Quenched free energy of a disordered Ising spin-glass chain in a field

Ising spins ± sit on an infinite chain. A step adds a spin, with weight x if it equals the last one or y if not, times u if it is +. Steps are independently of type A with (x, y) = (1, 5) or B with (x, y) = (5, 1), with probabilities 2/3 and 1/3, and u = 2 throughout. Bound γ = lim ⟨ln Z⟩/N = −βf per step.

Bounds are rounded outwards (lower ones down, upper ones up), as are the least and greatest ratios below. Gaps come from the printed numbers.

The state is the last spin, + or −. From the old state (row) to the new (column), the transfer matrices are A = [2 5; 10 1] and B = [10 1; 2 5].

By Jensen, averaging Z itself bounds γ from above: (2/3)A + (1/3)B = [14 11; 22 7]/3 has the characteristic polynomial λ² − 7λ − 16 and top eigenvalue (7 + √113)/2 ≈ 8.8151, so γ ≤ 2.1765. Multiplying each type's matrix by some c > 0 only adds ⟨ln c⟩ to γ, but can improve this annealed bound (Morita). Annealing shifts the types' frequencies to 0.643 and 0.357, and c = (10, 9) counters that. It gives [130 109; 218 65]/3, with eigenvalue (195 + √99273)/6 ≈ 85.0127, and subtracting (2/3) ln 10 + (1/3) ln 9 leaves γ ≤ 2.1754. Such weights on runs of 2, 3 and 4 steps give 2.17500, 2.17487 and 2.174815. From below, ln Z is convex in the entries' logarithms, so each entry may be replaced by its geometric mean: [3.420 2.924; 5.848 1.710] has eigenvalue 6.7876, and γ ≥ 1.9150.

End the product of matrices with the column e = (3, 4), which doesn't change γ. A step M after the k steps W multiplies Z by a weighted mean of the ratios of WMe's components to We's, whatever came earlier. So the mean logarithms of the least and greatest ratio bound γ.
k = 0: Ae = (26, 34): 17/2 to 26/3; Be = (34, 26): 13/2 to 34/3. So (2/3) ln(17/2) + (1/3) ln(13/2) ≤ γ ≤ (2/3) ln(26/3) + (1/3) ln(34/3), or 2.050 ≤ γ ≤ 2.249.
k = 1: AAe = (222, 294): 111/13 to 147/17; ABe = (198, 366): 99/13 to 183/17; BAe = (294, 222): 111/13 to 147/17; BBe = (366, 198): 99/13 to 183/17. So (2/3) ln(111/13) + (1/3) ln(99/13) ≤ γ ≤ (2/3) ln(147/17) + (1/3) ln(183/17), or 2.106 ≤ γ ≤ 2.231.
k = 2: AAAe = (1914, 2514): 419/49 to 319/37; AABe = (2226, 2346): 391/49 to 371/37; ABAe = (1698, 3162): 283/33 to 527/61; ABBe = (1722, 3858): 287/33 to 643/61; BAAe = (2514, 1914): 419/49 to 319/37; BABe = (2346, 2226): 391/49 to 371/37; BBAe = (3162, 1698): 283/33 to 527/61; BBBe = (3858, 1722): 287/33 to 643/61. So 2.133 ≤ γ ≤ 2.211.
k = 3: AAAAe = (16398, 21654): 8.567 to 8.614; AAABe = (16182, 24606): 93/11 to 9.788; AABAe = (19206, 20142): 8.585 to 8.629; AABBe = (22734, 21078): 8.984 to 10.213; ABAAe = (14598, 27054): 8.555 to 8.598; ABABe = (15822, 25686): 8.123 to 9.319; ABBAe = (14814, 33318): 8.602 to 8.637; ABBBe = (16326, 40302): 9.480 to 10.447; BAAAe = (21654, 16398): 8.567 to 8.614; BAABe = (24606, 16182): 93/11 to 9.788; BABAe = (20142, 19206): 8.585 to 8.629; BABBe = (21078, 22734): 8.984 to 10.213; BBAAe = (27054, 14598): 8.555 to 8.598; BBABe = (25686, 15822): 8.123 to 9.319; BBBAe = (33318, 14814): 8.602 to 8.637; BBBBe = (40302, 16326): 9.480 to 10.447. The unrounded ratios give 2.149 ≤ γ ≤ 2.199.

Gaps are relative to the plain annealed bound's excess over the last row's midpoint, 0.0017.
k | sequences | γ ≥ | γ ≤ | gap | time
3 | 16 | 2.149 | 2.199 | 2941% | <0.01 s
4 | 32 | 2.159 | 2.190 | 1824% | <0.01 s
5 | 64 | 2.165 | 2.185 | 1176% | <0.01 s
6 | 128 | 2.168 | 2.181 | 765% | <0.01 s
7 | 256 | 2.1711 | 2.1785 | 435% | <0.01 s
8 | 512 | 2.1725 | 2.1771 | 271% | <0.01 s
10 | 2,048 | 2.1739 | 2.1757 | 106% | <0.01 s
12 | 8,192 | 2.17444 | 2.17513 | 41% | 0.03 s
14 | 32,768 | 2.17465 | 2.17492 | 16% | 0.1 s
16 | 131,072 | 2.17473 | 2.17484 | 6.5% | 0.5 s
18 | 524,288 | 2.174762 | 2.174803 | 2.4% | 2 s

The periodic chain ABA = [330 177; 354 525] grows at 2.1818 per step, above γ. Long pure stretches, with eigenvalues (3 + √201)/2 and (15 + √33)/2, give 2.2133, above γ.